Degenerate orbitals and ferromagnetism on a graph of seven sites and 13 bonds

N electrons have the one-particle Hamiltonian T for each spin, and a repulsion U > 0 on every site. Find the lowest eigenvalue E₀ and all ground states for
  (a) T = (2c₁†c₂ + 2c₁†c₃ + 5c₁†c₄ + c₁†c₅ + c₂†c₃ + 2c₂†c₄ + c₂†c₅ + c₂†c₆ + 4c₃†c₄ + 4c₃†c₇ + c₄†c₅ + 2c₄†c₇ + c₅†c₆ + h.c.) − 3c₂†c₂ + c₄†c₄ − 3c₅†c₅ − 4c₆†c₆ − c₇†c₇; N = 3
  (b) T = (c₁†c₂ + c₁†c₃ + 2c₁†c₄ + c₁†c₅ + c₂†c₃ + c₂†c₄ + c₂†c₅ + c₂†c₆ + 2c₃†c₄ + c₃†c₇ + c₄†c₅ + c₄†c₇ + c₅†c₆ + h.c.) + c₄†c₄ − c₆†c₆ − c₇†c₇; N = 3
  (c) T = (c₁†c₂ + c₁†c₃ + 3c₁†c₄ + 4c₁†c₅ + c₂†c₃ + c₂†c₄ + 2c₂†c₅ + 2c₂†c₆ + 3c₃†c₄ + 4c₃†c₇ + 2c₄†c₅ + 2c₄†c₇ + c₅†c₆ + h.c.) − 2c₄†c₄ − 4c₆†c₆ − c₇†c₇; N = 3
  (d) T = (c₁†c₂ + c₁†c₃ + 3c₁†c₄ + 2c₁†c₅ + c₂†c₃ + 2c₂†c₄ + 2c₂†c₅ − c₂†c₆ + 4c₃†c₄ + 2c₃†c₇ + 2c₄†c₅ + 4c₄†c₇ − 2c₅†c₆ + h.c.) + 7c₄†c₄ + 6c₅†c₅ − c₆†c₆ + 2c₇†c₇; N = 3

(a) With b = 2c₁ + c₂ + c₃ + 2c₄, c₁ + c₄ + c₅, c₂ + c₅ + c₆, 2c₃ + c₄ + 2c₇, Σ b†b has T's hoppings and the diagonal (5, 2, 5, 6, 2, 1, 4). So T = Σ b†b − 5Σ c†c, and as the squares and the repulsion are nonnegative, E₀ ≥ −5N = −15. Equality requires that no site is doubly occupied, and that all electrons are in orbitals that every b annihilates. These are spanned by
  φ₁ = (5, −1, 3, −6, 1, 0, 0)
  φ₂ = (2, −1, 1, −2, 0, 1, 0)
  φ₃ = (2, 0, 0, −2, 0, 0, 1)
Filling each with spin up reaches the bound. Sites 5, 6 and 7 belong to one orbital each, so in a ground state each orbital has just one electron. Where two orbitals overlap, avoiding double occupancy then makes their spins symmetric (Mielke and Tasaki). Some of the overlaps link φ₁ and φ₂ at site 1; φ₁ and φ₃ at site 1, so the ground states are one multiplet of spin 3/2, at E₀ = −15.

(b) With b = c₁ + c₂ + c₃ + c₄, c₁ + c₄ + c₅, c₂ + c₅ + c₆, c₃ + c₄ + c₇, Σ b†b has T's hoppings and the diagonal (2, 2, 2, 3, 2, 1, 1). So T = Σ b†b − 2Σ c†c, and E₀ ≥ −2N = −6. The null orbitals are
  φ₁ = (1, −1, 2, −2, 1, 0, 0)
  φ₂ = (1, −1, 1, −1, 0, 1, 0)
  φ₃ = (1, 0, 0, −1, 0, 0, 1)
Sites 5, 6 and 7 belong to one orbital each. Some of the overlaps link φ₁ and φ₂ at site 1; φ₁ and φ₃ at site 1, so the ground states are one multiplet of spin 3/2, at E₀ = −6.

(c) With b = c₁ + c₂ + c₃ + c₄, 2c₁ + c₄ + 2c₅, 2c₂ + c₅ + c₆, 2c₃ + c₄ + 2c₇, Σ b†b has T's hoppings and the diagonal (5, 5, 5, 3, 5, 1, 4). So T = Σ b†b − 5Σ c†c, and E₀ ≥ −5N = −15. The null orbitals are
  φ₁ = (−1, 0, −1, 2, 0, 0, 0)
  φ₂ = (1, −1, 0, 0, −1, 3, 0)
  φ₃ = (2, 1, −3, 0, −2, 0, 3)
Sites 4, 6 and 7 belong to one orbital each. Some of the overlaps link φ₁ and φ₂ at site 1; φ₁ and φ₃ at site 1, so the ground states are one multiplet of spin 3/2, at E₀ = −15.

(d) With b = c₁ + c₂ + c₃ + 2c₄, c₁ + c₄ + 2c₅, c₂ + 2c₅ − c₆, c₃ + 2c₄ + 2c₇, Σ b†b has T's hoppings and the diagonal (2, 2, 2, 9, 8, 1, 4). So T = Σ b†b − 2Σ c†c, and E₀ ≥ −2N = −6. The null orbitals are
  φ₁ = (2, −2, 8, −4, 1, 0, 0)
  φ₂ = (−1, 1, −2, 1, 0, 1, 0)
  φ₃ = (2, 0, 2, −2, 0, 0, 1)
Sites 5, 6 and 7 belong to one orbital each. Some of the overlaps link φ₁ and φ₂ at site 1; φ₁ and φ₃ at site 1, so the ground states are one multiplet of spin 3/2, at E₀ = −6.